Weighted Anderson clusters for the spin-(1, ½) Heisenberg ladder with second-neighbour leg bonds

Each cell n ∈ ℤ has spins aₙ and bₙ of lengths 1 and ½ (ħ = 1), and

H = Σₙ [−aₙ·aₙ₊₁ − bₙ·bₙ₊₁ + 0.5 aₙ·bₙ + 2 (aₙ·aₙ₊₂ + bₙ·bₙ₊₂)].

Bound the ground-state energy per cell, e, by sharing each coupling among its copies in a finite cluster, equally and then optimally.

Gaps come from the printed, rounded bounds.

If the translates of K add up to H, then e is at least K's lowest level. All bounds are verified and rounded outwards. On the consecutive sites a₁, b₁, a₂, b₂, a₃, b₃ (written a₁…b₃), equal shares give

K = −(1/2) (a₁·a₂ + a₂·a₃ + b₁·b₂ + b₂·b₃) + (1/6) (a₁·b₁ + a₂·b₂ + a₃·b₃) + 2 (a₁·a₃ + b₁·b₃).

The sectors of K begin at −5.682 for total spin ½ (13 multiplets), −5.431 for 3/2 (17), −3.980 for 5/2 (12), −2.092 for 7/2 (5) and 1.5 for 9/2 (1). So e ≥ −5.682.

The lowest multiplet has ⟨a₁·b₁⟩ = −0.09, ⟨a₂·b₂⟩ = −1.00 and ⟨a₃·b₃⟩ = −0.09. To first order, moving part of a positive coupling to a copy with a higher mean raises the level. Optimizing and rounding gives

K = −0.5 a₁·a₂ − 0.5 a₂·a₃ − 0.5 b₁·b₂ − 0.5 b₂·b₃ + 0.25 a₁·b₁ + 0.25 a₃·b₃ + 2 a₁·a₃ + 2 b₁·b₃.

The sectors of K begin at −5.535 for total spin ½, −5.534 for 3/2, −4.122 for 5/2, −2.144 for 7/2 and 1.5 for 9/2. So e ≥ −5.535.

Matrix-product states of bond dimension χ give e ≤ −3.094 (χ = 2), −3.419 (χ = 4), −3.611 (χ = 8), −3.730 (χ = 16), −3.778 (χ = 32) and −3.797 (χ = 48). For 7 of the 11 clusters tried, picked by their results, the table has the lower bound with equal shares, that level's total spin, and the bound with optimized shares. A gap is the distance to −3.797 as a fraction of |e| ≈ 3.797.

cluster | spins | states | equal shares | total spin | gap | optimized | gap | time
a₁…b₃ | 6 | 216 | −5.682 | ½ | 50% | −5.535 | 46% | 0.01 s
a₁…a₄ | 7 | 648 | −5.595 | ½ | 47% | −5.534 | 46% | 0.08 s
b₁…a₅ | 8 | 1296 | −5.603 | 0 | 48% | −5.534 | 46% | 0.2 s
b₁…b₅ | 9 | 2592 | −5.275 | ½ | 39% | −5.048 | 33% | 0.3 s
a₁…a₅ | 9 | 3888 | −4.929 | 1 | 30% | −4.598 | 21% | 0.5 s
a₁…b₅ | 10 | 7776 | −4.700 | ½ | 24% | −4.157 | 9.5% | 2 s
b₁…b₆ | 11 | 15552 | −4.563 | 0 | 20% | −4.154 | 9.4% | 3 s

So −4.154 ≤ e ≤ −3.797. The lower bound comes from the row b₁…b₆, by a separate certificate that is not printed. On b₁…b₅ optimizing gains 0.227. With the rest kept equal, reweighting aₙ·aₙ₊₁ and bₙ·bₙ₊₁ alone recovers 30% of the unrounded gain; aₙ·bₙ alone, 0.6%; aₙ·aₙ₊₂ and bₙ·bₙ₊₂ alone, 66% (separate gains need not add up).

On b₁…b₆, the rounded shares below, listed from left to right, prove e ≥ −4.158. This cluster's −4.154 in the table above uses the shares before rounding. At the optimum, some state of the lowest level gives all copies of a term one mean. The means are uncertified.

term | copies' means at equal shares | new shares | common mean at the optimum | trial state
aₙ·aₙ₊₁ | 0.07, 0.06, −0.08, 0.30 | −0.21, −0.29, −0.29, −0.21 | 0.116 | 0.058
bₙ·bₙ₊₁ | 0.15, −0.06, 0.07, −0.09, 0.14 | −0.01, −0.19, −0.34, −0.3, −0.16 | 0.019 | 0.016
aₙ·bₙ | −0.59, −0.16, −0.28, −0.20, −0.56 | −0.11, 0.02, 0.71, 0, −0.12 | −0.348 | −0.383
aₙ·aₙ₊₂ | −1.51, −1.96, −1.45 | 0.99, 0.02, 0.99 | −1.450 | −1.353
bₙ·bₙ₊₂ | −0.46, −0.49, −0.52, −0.48 | 0.05, 0.94, 0.07, 0.94 | −0.472 | −0.413

Periodic rings have the uncertified energies per cell −3.8086 for 5 cells (inside [−4.154, −3.797]) and −2.9166 for 6 (above).

With coupling J on aₙ·aₙ₊₂ and bₙ·bₙ₊₂, the cluster a₁…b₃ has these rounded best shares. The upper bounds use χ ≤ 16.

J | equal-share bound | shares of aₙ·aₙ₊₁ | bₙ·bₙ₊₁ | aₙ·bₙ | e ≥ | e ≤
0.5 | −1.671 | −0.5, −0.5 | −0.5, −0.5 | 0.27, −0.04, 0.27 | −1.631 | −1.353
1 | −2.953 | −0.5, −0.5 | −0.5, −0.5 | 0.25, 0, 0.25 | −2.834 | −2.030
3 | −8.427 | −0.5, −0.5 | −0.5, −0.5 | 0.25, 0, 0.25 | −8.273 | −5.482
4 | −11.174 | −0.5, −0.5 | −0.5, −0.5 | 0.25, 0, 0.25 | −11.017 | −7.243